A one-dimensional cluster A₃BC with contact forces

The real line holds three bosons A of mass 1, one particle B of mass 2 and one particle C of mass 1. H = Σpᵢ²/2mᵢ + Σgᵢⱼδ(xᵢ − xⱼ) over ten pairs (ħ = 1), where g(AA) = −2, g(AB) = −4, g(AC) = −2 and g(BC) = 1. Is A₃BC stable, and where is the bottom E of its spectrum?

Decimal bounds, including those on the margin of stability, are rounded outwards (lower ones down, upper ones up). Percentages come from the printed bounds.

A pair of reduced mass μ has the cusp exp(−κ|x|), with κ = −μg: κ(AA) = 2 × 1/2 = 1, κ(AB) = 4 × 2/3 = 8/3, κ(AC) = 2 × 1/2 = 1 and κ(BC) = −1 × 2/3 = −2/3. So A₂ is bound at −½ × 1 × 2 = −1, AB is bound at −½ × 8/3 × 4 = −16/3 and AC is bound at −½ × 1 × 2 = −1.

Hall–Post: the internal kinetic energy is the sum of the pairs' relative ones with weights (mᵢ + mⱼ)/6, and each weight divides that pair's energy. Dropping the BC repulsion leaves E ≥ −3 × 1/(1/3) − 3 × (16/3)/(1/2) − 3 × 1/(1/3) = −50.

Barta: E is at least the least Hψ/ψ of any positive ψ. The product ψ of the ten cusps cancels every δ, and decays in each gap at the rate a = Σκ of the pairs spanning it. With vᵢ = −∂ᵢ ln ψ/mᵢ, the ten orderings up to reflection have
ordering | a | v | Hψ/ψ = −Σ½mv² | probability, rounded to sum to 1
AAABC | 17/3, 28/3, 11, 7/3 | −17/3, −11/3, −5/3, 13/3, 7/3 | −137/3 | 0.0949
AAACB | 17/3, 28/3, 11, 22/3 | −17/3, −11/3, −5/3, 11/3, 11/3 | −133/3 | 0.0302
AABAC | 17/3, 28/3, 6, 7/3 | −17/3, −11/3, 5/3, 11/3, 7/3 | −35 | 0.1739
AABCA | 17/3, 28/3, 6, 17/3 | −17/3, −11/3, 5/3, 1/3, 17/3 | −125/3 | 0.0716
AACAB | 17/3, 28/3, 23/3, 22/3 | −17/3, −11/3, 5/3, 1/3, 11/3 | −113/3 | 0.0433
AACBA | 17/3, 28/3, 23/3, 17/3 | −17/3, −11/3, 5/3, 1, 17/3 | −371/9 | 0.0561
ABAAC | 17/3, 23/3, 6, 7/3 | −17/3, −1, 5/3, 11/3, 7/3 | −251/9 | 0.2118
ABACA | 17/3, 23/3, 6, 17/3 | −17/3, −1, 5/3, 1/3, 17/3 | −311/9 | 0.0872
ACAAB | 17/3, 6, 23/3, 22/3 | −17/3, −1/3, −5/3, 1/3, 11/3 | −31 | 0.0674
BAAAC | 22/3, 23/3, 6, 7/3 | −11/3, −1/3, 5/3, 11/3, 7/3 | −73/3 | 0.1636
The least value, in AAABC, proves E ≥ −137/3 ≥ −45.6667. The probabilities go as 1/Πa, and averaging with their unrounded values gives E ≤ −33.6760.

The v need not be a gradient. Squaring ∂ᵢ + mᵢvᵢ proves E ≥ −max Σ½mv² whenever the separation speeds of two neighbours, before and after their exchange, add up to at least −2g: 4 for AA, 8 for AB, 4 for AC and −2 for BC. The optimum rounds to this, with v reversed and negated in mirror images.
ordering | v | Σ½mv²
AAABC | −5.16, −3.16, −1.16, 3.66, 2.13 | 34.64245
AAACB | −5.19, −3.19, −1.19, 3.51, 3.04 | 34.6658
AABAC | −5.45, −3.45, 0.87, 4.05, 3.13 | 34.6591
AABCA | −5.24, −3.24, 1.53, 0.24, 5.16 | 34.6601
AACAB | −5.35, −3.35, 0.91, 0.21, 3.78 | 34.647
AACBA | −5.24, −3.24, 1.54, 0.83, 5.26 | 34.6861
ABAAC | −5.66, −1.79, 1.89, 3.89, 3.49 | 34.66405
ABACA | −5.57, −1.39, 1.84, 1.06, 5.46 | 34.60495
ACAAB | −5.48, −1.43, −1.69, 0.31, 4.13 | 34.57065
BAAAC | −4.41, −0.28, 1.72, 3.72, 3.67 | 34.62015
In AABAC, for instance, AA has 2 × 2 = 4, AB has 4.32 + 3.68 = 8 with ABAAC, BA has 3.18 + 4.82 = 8 with AAABC and AC has −0.92 + 4.92 = 4 with AABCA. Hence E ≥ −34.6861.

For an upper bound, let the rate in a gap depend freely on the two groups that it separates: a = 5.5 for A–A₂BC, 7.9 for B–A₃C, 3 for C–A₃B, 9 for A₂–ABC, 8.3 for AB–A₂C, 6.6 for AC–A₂B and 10.4 for BC–A₃.
ordering | probability, rounded to sum to 1 | v | Σ½mv² | contacts Σga
AAABC | 0.1058 | −5.5, −3.5, −1.4, 3.7, 3 | 40.42 | −11 − 18 − 41.6 + 3 = −67.6
AAACB | 0.0402 | −5.5, −3.5, −1.4, 2.5, 3.95 | 40.96 | −11 − 18 − 20.8 + 7.9 = −41.9
AABAC | 0.1667 | −5.5, −3.5, 1.2, 3.6, 3 | 33.67 | −11 − 36 − 26.4 − 6 = −79.4
AABCA | 0.0909 | −5.5, −3.5, 1.2, 1.1, 5.5 | 38.42 | −11 − 36 + 6.6 − 11 = −51.4
AACAB | 0.0503 | −5.5, −3.5, 0.7, 0.4, 3.95 | 37.18 | −11 − 18 − 16.6 − 31.6 = −77.2
AACBA | 0.0723 | −5.5, −3.5, 0.7, 1.4, 5.5 | 38.58 | −11 − 18 + 8.3 − 22 = −42.7
ABAAC | 0.1808 | −5.5, −1.4, 1.7, 3.6, 3 | 29.51 | −22 − 33.2 − 13.2 − 6 = −74.4
ABACA | 0.0986 | −5.5, −1.4, 1.7, 1.1, 5.5 | 34.26 | −22 − 33.2 − 13.2 − 11 = −79.4
ACAAB | 0.0686 | −5.5, −1.1, −1.7, 0.4, 3.95 | 32.86 | −11 − 13.2 − 16.6 − 31.6 = −72.4
BAAAC | 0.1258 | −3.95, −0.4, 1.7, 3.6, 3 | 28.11 | −31.6 − 16.6 − 13.2 − 6 = −67.4
The unrounded entries give E ≤ −34.2505, and sums of 3, 8 and 24 such functions, with identical particles told apart and then symmetrized, give −34.3519, −34.4025 and −34.4180 (2.2 s).

Against E ≤ −34.4180, relative gaps are 45% for Hall–Post, 33% for Barta and 0.66% for the unrounded v, whose bound is −34.6441 (20 ms). Dropping the BC repulsion lowers that to −36.467. Uncertified, the optimum's multipliers (and the trial state) give probability 0.159 (0.174) to ABAAC, 0.166 (0.171) to AABAC and 0.126 (0.115) to AAABC, the trial state's three likeliest orderings, while ⟨δ⟩ is 2.62 (2.62) for AA, 3.60 (3.58) for AB, 2.00 (1.97) for AC and 1.62 (1.74) for BC.

The same bound on the fragments gives thresholds of at least −28.4588 for C + A₃B, at least −17.3329 for A + A₂BC, at least −15.4876 for AC + A₂B, −10 for B + A₃C, −28/3 for AB + A₂C, at least −7.0676 for A₂ + ABC and −4 for BC + A₃. So A₃BC is stable, by at least 5.9592, or about 17% of |E|.